Handy–Bessis bounds for a superconducting island with Josephson energy −25 cos φ − 3 cos 4φ

A superconducting island has H = 4n² + V in units of its charging energy e²/2C, with V = −25 cos φ − 3 cos 4φ. The phase φ has period 2π, and n = −i d/dφ counts Cooper pairs, with no cut-off. V has a local minimum of −28.0 at φ = 0; a local minimum of 22.0 at φ = π; local maxima of 23.2 at φ ≈ ±2.67. Bound the lowest level, E₀.

Bounds, including derived ones, are rounded outwards (lower ones down, upper ones up). Widths come from the printed numbers.

The lowest state has no node, so cₜ = ∫ψ cos tφ dφ are the moments of a positive measure. For a test function h, (H − E)h = R with
  R = −4h″ + (−25 cos φ − 3 cos 4φ − E)h.
At E = E₀, ∫Rψ dφ = 0. Taking h = cos tφ gives
  −1.5cₜ₊₄ − 12.5cₜ₊₁ + [4t² − E]cₜ − 12.5cₜ₋₁ − 1.5cₜ₋₄ = 0
With c₀ = 1, in terms of E, c₁, c₂ and c₃,
  c₄ = (−E − 25c₁)/3
  c₅ = (−25 + 8c₁ − 2Ec₁ − 25c₂ − 3c₃)/3
  c₆ = (−25c₁ + 29c₂ − 2Ec₂ − 25c₃)/3
  c₇ = (25E + 616c₁ − 75c₂ + 216c₃ − 6Ec₃)/9
  c₈ = (616 − 128E + 2E² − 3400c₁ + 100Ec₁ + 625c₂)/9

Their Toeplitz matrix must be positive. Where that fails, some h has R > 0, which the integral above forbids at E₀. At E = −24,
  h = 2.4 + cos 2φ
  h″ = −4 cos 2φ
  R = 57.6 − 72.5 cos φ + 38.5 cos 2φ − 12.5 cos 3φ − 7.2 cos 4φ − 1.5 cos 6φ
R is positive, with minimum 2.4 at φ = 0. As h > 0 too, the local energy E + R/h exceeds E, and E₀ > −24 (Barta).
At E = −18.7,
  h = 65.5 + 68 cos φ + 44 cos 2φ + 6 cos 3φ + 7 cos 4φ + cos 6φ
  h″ = −68 cos φ − 176 cos 2φ − 54 cos 3φ − 112 cos 4φ − 36 cos 6φ
  R = 364.35 − 652.9 cos φ + 534.3 cos 2φ − 411.3 cos 3φ + 307.4 cos 4φ − 202 cos 5φ + 96.7 cos 6φ − 21.5 cos 7φ − 10.5 cos 8φ − 1.5 cos 10φ
R is positive, with minimum 2.0 at φ ≈ ±0.726. Also h > 0, so E₀ > −18.7.
At E = −17,
  h = −4.4 − 13 cos φ − 5 cos 2φ − cos 3φ − cos 4φ
  h″ = 13 cos φ + 20 cos 2φ + 9 cos 3φ + 16 cos 4φ
  R = 89.2 − 99 cos φ + 17.5 cos 2φ + 41.5 cos 3φ − 55.3 cos 4φ + 32 cos 5φ + 7.5 cos 6φ + 1.5 cos 7φ + 1.5 cos 8φ
R is positive, with minimum 2.3 at φ ≈ ±0.492. Here h changes sign at φ ≈ ±1.61. Kept only where h < 0, so that hR < 0, the test function is a trial state of energy below E, so E₀ < −17.
At E = −18.4,
  h = −62.2 − 105 cos φ − 42 cos 2φ − 13 cos 3φ − 6 cos 4φ − cos 5φ − cos 6φ
  h″ = 105 cos φ + 168 cos 2φ + 117 cos 3φ + 96 cos 4φ + 25 cos 5φ + 36 cos 6φ
  R = 177.02 − 251 cos φ + 94.7 cos 2φ + 50.3 cos 3φ − 132.8 cos 4φ + 126.6 cos 5φ − 86.9 cos 6φ + 32 cos 7φ + 9 cos 8φ + 1.5 cos 9φ + 1.5 cos 10φ
R is positive, with minimum 1.2 at φ ≈ ±0.329. Here h changes sign at φ ≈ ±2.07, so E₀ < −18.4.
The table has the best bounds found as more moments are used, each with an exactly checked h. Diagonalization guides the search for E. The interval's width is relative to the first excitation energy, E₁ − E₀ ≈ 14.3.

moments up to | largest parity block | E₀ | width | seconds
harmonic 4 | 3 | [−28.1, 23.5] | 3.6 | 0.03
harmonic 6 | 4 | [−22.5, −11.9] | 0.74 | 0.03
harmonic 8 | 5 | [−19.5, −17.2] | 0.16 | 0.03
harmonic 10 | 6 | [−18.67, −18.42] | 0.017 | 0.04
harmonic 12 | 7 | [−18.565, −18.540] | 0.0017 | 0.05
harmonic 14 | 8 | [−18.5538, −18.5522] | 1.1×10⁻⁴ | 0.05
harmonic 16 | 9 | [−18.55306, −18.55295] | 7.7×10⁻⁶ | 0.06
harmonic 20 | 11 | [−18.5530079, −18.5530076] | 2.1×10⁻⁸ | 0.09

Let E* be the lowest level for V = −12.5 cos φ − 3 cos 4φ. With test functions h,
  R = −4h″ + (−12.5 cos φ − 3 cos 4φ − E)h
  −1.5cₜ₊₄ − 6.25cₜ₊₁ + [4t² − E]cₜ − 6.25cₜ₋₁ − 1.5cₜ₋₄ = 0
  c₄ = (−2E − 25c₁)/6
  c₅ = (−25 + 16c₁ − 4Ec₁ − 25c₂ − 6c₃)/6
  c₆ = (−25c₁ + 58c₂ − 4Ec₂ − 25c₃)/6
At E = −8.1,
  h = 175 + 208 cos φ + 67 cos 2φ + 16 cos 3φ + 10 cos 4φ + 3 cos 5φ + cos 6φ
  h″ = −208 cos φ − 268 cos 2φ − 144 cos 3φ − 160 cos 4φ − 75 cos 5φ − 36 cos 6φ
  R = 102.5 − 117.95 cos φ + 112.7 cos 2φ − 87.65 cos 3φ + 77.25 cos 4φ − 56.45 cos 5φ + 32.85 cos 6φ − 30.25 cos 7φ − 15 cos 8φ − 4.5 cos 9φ − 1.5 cos 10φ
R is positive, with minimum 3.1 at φ ≈ ±0.817. Also h > 0, so E* > −8.1.
At E = −7.8,
  h = −153 − 204 cos φ − 60 cos 2φ − 17 cos 3φ − 8 cos 4φ − 3 cos 5φ − cos 6φ
  h″ = 204 cos φ + 240 cos 2φ + 153 cos 3φ + 128 cos 4φ + 75 cos 5φ + 36 cos 6φ
  R = 93.6 − 89.7 cos φ + 44.75 cos 2φ − 13.6 cos 3φ + 9.6 cos 4φ + 38.85 cos 5φ − 43.05 cos 6φ + 31.75 cos 7φ + 12 cos 8φ + 4.5 cos 9φ + 1.5 cos 10φ
R is positive, with minimum 4.3 at φ ≈ ±0.438. Here h changes sign at φ ≈ ±2.80, so E* < −7.8.
Moments up to harmonic 20 put E* in [−7.9545654, −7.9545650], and E* − E₀ in [10.5984422, 10.5984429].